Bottom of the lowest band, from local energies, in a hexagonal lattice with space group P6̄

A particle in the infinite continuum has H = −∇² + V, where

V = 2 C₁ − 0.6 C₂ + 0.8 C₃
C₁ = cos z
C₂ = [sin x − sin y − sin(x − y)] cos z
C₃ = sin(2x − y) − sin(x − 2y) − sin(x + y)

The coordinates are the phases bᵢ·r of the cell's reciprocal basis, so ∇² = ∂x² + ∂x∂y + ∂y² + 0.5∂z², with energies in units of ħ²b₁²/2m. Reciprocal vectors G = (h, j, l) have integer entries, and |G|² = h² + hj + j² + 0.5l². Bound the least energy E₀, which is measured from V's mean.

Bounds are rounded outwards (lower ones down, upper ones up). Percentages come from the printed numbers.

Term by term V ≥ −(2×1 + 0.6×3 + 0.8×3) = −6.2, and subdividing the cell proves V ≥ v = −4.22. To improve on E₀ ≥ −4.22, write H = (∇ + ∇S)†·(∇ + ∇S) + ε, with S real and periodic. Here ε = V + ∇²S − |∇S|² is the local energy of exp(−S). The first term is nonnegative and annihilates exp(−S), so min ε ≤ E₀ ≤ max ε (Barta).

Build S from C₁, C₂ and C₃. Each symmetrized wave C below has −∇²C = tC, so its coefficient in ∇Cᵢ·∇Cⱼ is that in CᵢCⱼ times (tᵢ + tⱼ − t)/2.

wave | t | size at most
C₁ | 0.5 | 1
C₂ | 1.5 | 3
C₃ | 3 | 3
C₄ = cos x + cos y + cos(x − y) | 1 | 3
C₅ = sin x − sin y − sin(x − y) | 1 | 3
C₆ = cos 2z | 2 | 1
C₇ = cos(2x − y) + cos(x − 2y) + cos(x + y) | 3 | 3
C₈ = [cos x + cos y + cos(x − y)] cos 2z | 3 | 3
C₉ = [sin x − sin y − sin(x − y)] cos 2z | 3 | 3
C₁₀ = [sin(2x − y) − sin(x − 2y) − sin(x + y)] cos z | 3.5 | 3
C₁₁ = cos 2x + cos 2y + cos(2x − 2y) | 4 | 3
C₁₂ = [cos(2x − y) + cos(x − 2y) + cos(x + y)] cos 2z | 5 | 3
C₁₃ = [cos 2x + cos 2y + cos(2x − 2y)] cos 2z | 6 | 3
C₁₄ = [cos(3x − y) + cos(2x − 3y) + cos(x + 2y)] cos z | 7.5 | 3
C₁₅ = [cos(3x − 2y) + cos(2x + y) + cos(x − 3y)] cos z | 7.5 | 3
C₁₆ = cos 3x + cos 3y + cos(3x − 3y) | 9 | 3
C₁₇ = cos(4x − 2y) + cos(2x − 4y) + cos(2x + 2y) | 12 | 3

C₁² = 1/2 + (1/2) C₆, so |∇C₁|² = 1/4 − (1/4) C₆
C₁C₂ = (1/2) C₅ + (1/2) C₉, so ∇C₁·∇C₂ = (1/4) C₅ − (1/4) C₉
C₁C₃ = C₁₀, so ∇C₁·∇C₃ = 0
C₂² = 3/4 − (1/2) C₄ + (3/4) C₆ + (1/2) C₇ − (1/2) C₈ − (1/4) C₁₁ + (1/2) C₁₂ − (1/4) C₁₃, so |∇C₂|² = 9/8 − (1/2) C₄ + (3/8) C₆ + (1/8) C₁₁ − (1/2) C₁₂ + (3/8) C₁₃
C₂C₃ = −(1/2) C₁₄ + (1/2) C₁₅, so ∇C₂·∇C₃ = (3/4) C₁₄ − (3/4) C₁₅
C₃² = 3/2 − C₇ + C₁₆ − (1/2) C₁₇, so |∇C₃|² = 9/2 − (3/2) C₇ − (3/2) C₁₆ + (3/2) C₁₇

For S = s₁C₁ + s₂C₂ + s₃C₃, ε has mean −0.25 s₁² − 1.125 s₂² − 4.5 s₃², and its terms include C₁ times 2 − 0.5 s₁, C₂ times −0.6 − 1.5 s₂ and C₃ times 0.8 − 3 s₃.

The coefficients 4, −0.4 and 4/15 would make ∇²S cancel V. Tuned for a term-by-term estimate, S = −0.23 C₂ + 0.19 C₃ gives
ε = −0.2219625 + 2 C₁ − 0.255 C₂ + 0.23 C₃ + 0.02645 C₄ − 0.0198375 C₆ + 0.05415 C₇ − 0.0066125 C₁₁ + 0.02645 C₁₂ − 0.0198375 C₁₃ + 0.06555 C₁₄ − 0.06555 C₁₅ + 0.05415 C₁₆ − 0.05415 C₁₇.
The waves add up to at most 4.594 in size, so E₀ ≥ −4.82, which is no better than v.

Tuned for the true minimum, S = 1.1 C₁ − 0.21 C₂ + 0.19 C₃ gives
ε = −0.5145625 + 1.45 C₁ − 0.285 C₂ + 0.23 C₃ + 0.02205 C₄ + 0.1155 C₅ + 0.2859625 C₆ + 0.05415 C₇ − 0.1155 C₉ − 0.0055125 C₁₁ + 0.02205 C₁₂ − 0.0165375 C₁₃ + 0.05985 C₁₄ − 0.05985 C₁₅ + 0.05415 C₁₆ − 0.05415 C₁₇.
At (π, π/2, π), ε ≈ −2.17, and subdivision proves −2.27 ≤ ε ≤ 2.2 everywhere.

Since min ε is concave in S, it can be maximized numerically, and then proved by subdivision. The listed waves join S in order of their terms' sizes in the last ε above. The shortfall is measured from the upper end of −1.8942 ≤ E₀ ≤ −1.8941, which Ritz's method and a Schur complement give in 525 fully symmetric functions (the ground state is positive, so it has that symmetry).

waves in S | rounded coefficients of C₁, C₂, C₃ | E₀ ≥ | relative shortfall | time
C₁, C₂ and C₃ | 1.1, −0.22, 0.19 | −2.25 | 19% | 80 ms
+ C₅, C₉ | 1.4, −0.32, 0.19 | −2.18 | 15% | 0.4 s
+ C₆, C₁₄, C₁₅ | 1.7, −0.09, 0.18 | −2.16 | 14% | 0.96 s
+ C₄, C₇, C₁₂, C₁₆, C₁₇ | 1.7, −0.17, 0.22 | −1.990 | 5.1% | 0.6 s
+ C₈, C₁₀, C₁₁, C₁₃ | 1.6, −0.19, 0.22 | −1.984 | 4.7% | 0.6 s
+ 17 more from the previous row's ε | 1.9, −0.18, 0.23 | −1.950 | 3.0% | 1.3 s

Second-order perturbation theory gives −2²×(1/2)/0.5 − 0.6²×(3/4)/1.5 − 0.8²×(3/2)/3 ≈ −4.500, which is provably too low, by about 138% of |E₀|.

Scale V by λ, and compare the first row's bound and relative shortfall with those of the Schur complement on the 11 functions of least t, which lowers λV among the rest to a floor proved afresh for each λ. Barta's bounds use the unrounded coefficients.

λ | E₀ at most | floor of λV | rounded coefficients in S | Barta | Schur
0.25 | −0.2253 | −1.06 | 0.49, −0.095, 0.064 | −0.342 (52%) | −0.2275 (0.98%)
1 | −1.8941 | −4.22 | 1.1, −0.22, 0.19 | −2.25 (19%) | −2.32 (22%)
4 | −11.21 | −16.9 | 2.6, −0.46, 0.47 | −12.09 (7.9%) | −16.9 (51%)
16 | −55.1 | −67.5 | 5.3, −0.88, 1.0 | −57.0 (3.4%) | −77.5 (41%)

Barta's bound is the higher only at λ = 1, 4 and 16.